Glauber dynamics of the three-state Potts model on the star lattice 3.12.12

Every site of the star lattice 3.12.12 (each site has 2 triangle bonds and 1 linking bond) has a colour a, b or c. A configuration's weight has a factor 4/3 per triangle bond with equal colours and 6 per linking bond with equal colours. At rate 1 each site is redrawn given the rest. Bound the generator's least nonzero decay rate Δ, for all large periodic systems whose sides are multiples of 6 cells.

All bounds and ranges are rounded outwards (lower limits down, upper ones up). The percentage width comes from the printed bounds.

Dobrushin's bound. A one-site difference between two coupled copies heals at rate 1. It spreads to a neighbour no faster than its influence, the total variation by which it changes that neighbour's law. So Δ ≥ 1 − Σ influence. Throughout, outside neighbours are treated as independent, even if shared or adjacent, which only adds cases. A site's law, as one neighbour (the partner) changes, with one row for each value of its odds, up to symmetry:
other neighbours | odds a:b:c without the partner | odds if the partner is a, b, c | influence
triangle bond:
triangle a, linking b | 4:18:3 | 16:54:9, 4:24:3, 2:9:2 | 222/2449
triangle a, linking a | 8:1:1 | 32:3:3, 24:4:3, 24:3:4 | 40/589
linking bond:
triangle ab | 4:4:3 | 24:4:3, 4:24:3, 2:2:9 | 20/31
triangle aa | 16:9:9 | 32:3:3, 16:54:9, 16:9:54 | 960/1501
With the largest influences rounded up, 1 − (2·0.0907 + 1·20/31) gives Δ ≥ 0.173.

Pairs. Minus the generator is a sum H of projectors hₓ = 1 − (conditional average over site x), which commute unless adjacent, so H² ≥ H + Σ{h,h′} over bonds. Also {h,h′} ≥ −c(h + h′), with c the two sites' maximal correlation given the rest. The largest distinct values:
bond | their odds without each other | joint weights | c²
triangle | 8:1:1, 18:4:3 | [[576,96,72], [54,16,9], [54,12,12]] | 0.00588
triangle | 4:18:3, 4:18:3 | [[32,108,18], [108,648,81], [18,81,18]] | 0.00765
triangle | 4:18:3, 18:4:3 | [[48,8,6], [162,48,27], [27,6,6]] | 0.00647
triangle | 4:18:3, 3:18:4 | [[16,72,16], [54,432,72], [9,54,16]] | 0.00737
linking | 16:9:9, 16:9:9 | [[512,48,48], [48,162,27], [48,27,162]] | 0.409
linking | 16:9:9, 4:4:3 | [[384,64,48], [36,216,27], [36,36,162]] | 0.407
linking | 4:4:3, 4:4:3 | [[48,8,6], [8,48,6], [6,6,27]] | 400/961
linking | 4:4:3, 4:3:4 | [[96,12,16], [16,72,16], [12,9,72]] | 0.400
So c ≤ 0.0875 on triangle bonds and 20/31 on linking bonds. Then 1 − (2·0.0875 + 1·20/31) gives Δ ≥ 0.179.

The coefficient of h may depend on the other sites, which h leaves alone. An exact check shows {h,h′} + ah + a′h′ ≥ 0 with these a, listed by the site's odds without its partner, for partner a, b, c:
linking bond: 16:9:9 → 0.65, 0.64, 0.64; 4:4:3 → 0.65, 0.65, 0.66; 9:16:9 → 0.64, 0.65, 0.64; 9:9:16 → 0.64, 0.64, 0.65; 4:3:4 → 0.65, 0.66, 0.65; 3:4:4 → 0.66, 0.65, 0.65
triangle bond: 8:1:1 → 0.08, 0.06, 0.06; 18:4:3 → 0.1, 0.08, 0.07; 18:3:4 → 0.1, 0.07, 0.08; 4:18:3 → 0.08, 0.1, 0.07; 4:3:18 → 0.08, 0.07, 0.1; 1:8:1 → 0.06, 0.08, 0.06; 3:4:18 → 0.07, 0.08, 0.1; 3:18:4 → 0.07, 0.1, 0.08; 1:1:8 → 0.06, 0.06, 0.08
Over its bonds, a site's a add up, for example, to 0.65 + 2·0.08 = 0.81 amid triangle aa, linking a; 0.64 + 2·0.08 = 0.8 amid triangle aa, linking b; 0.64 + 2·0.08 = 0.8 amid triangle aa, linking c; 0.64 + 2·0.08 = 0.8 amid triangle bb, linking a; 0.65 + 2·0.08 = 0.81 amid triangle bb, linking b; 0.64 + 2·0.08 = 0.8 amid triangle bb, linking c; 0.65 + 2·0.08 = 0.81 amid triangle cc, linking c. The largest possible sum is 0.81, so Δ ≥ 0.19.

Clusters. A semidefinite program shares the products in H² among the bonds and the connected sets of k sites, so that each set's Σb{h,h′} + Σah is ≥ 0 for every boundary. Then Δ ≥ 1 − Σa, summed over the sets that contain a site.
k | shapes | boundary cases | Δ ≥ (each a constant) | Δ ≥ (each a depends on the neighbours) | unknowns in the latter | seconds
2 | 2 | 66 | 0.179 | 0.209 | 45 | 0.1
3 | 2 | 238 | 0.214 | 0.222 | 139 | 4
Without the positive products of non-neighbours, k = 3 gives 0.218.

Upper bound. Δ ≤ ⟨H²⟩/⟨H⟩ for any test function. Take Σεₓuₓ, with u = 0, 1, −1 on a, b, c and ε of one sign. With dₓ = hₓuₓ, the ratio is 1 + 2Σ_bonds Re(ε*ε′)⟨dd′⟩/Σ_sites |ε|²⟨d²⟩. Each average lies between its extremes over all boundary conditions of a surrounding patch:
patch | ⟨d²⟩ | ⟨dd′⟩ triangle | ⟨dd′⟩ linking | Δ ≤
6 sites (0.02 s) | 0.358 to 0.424 | −0.0266 to −0.0201 | −0.273 to −0.195 | 0.446
10 sites (0.06 s) | 0.37 to 0.416 | −0.0259 to −0.0213 | −0.252 to −0.236 | 0.331
12 sites (0.3 s) | 0.372 to 0.415 | −0.0258 to −0.0215 | −0.251 to −0.237 | 0.326
Per cell, the last is 1 + (−12·0.0215 − 6·0.237)/(6·0.415). So 0.222 ≤ Δ ≤ 0.326, a width of 32% of the upper bound.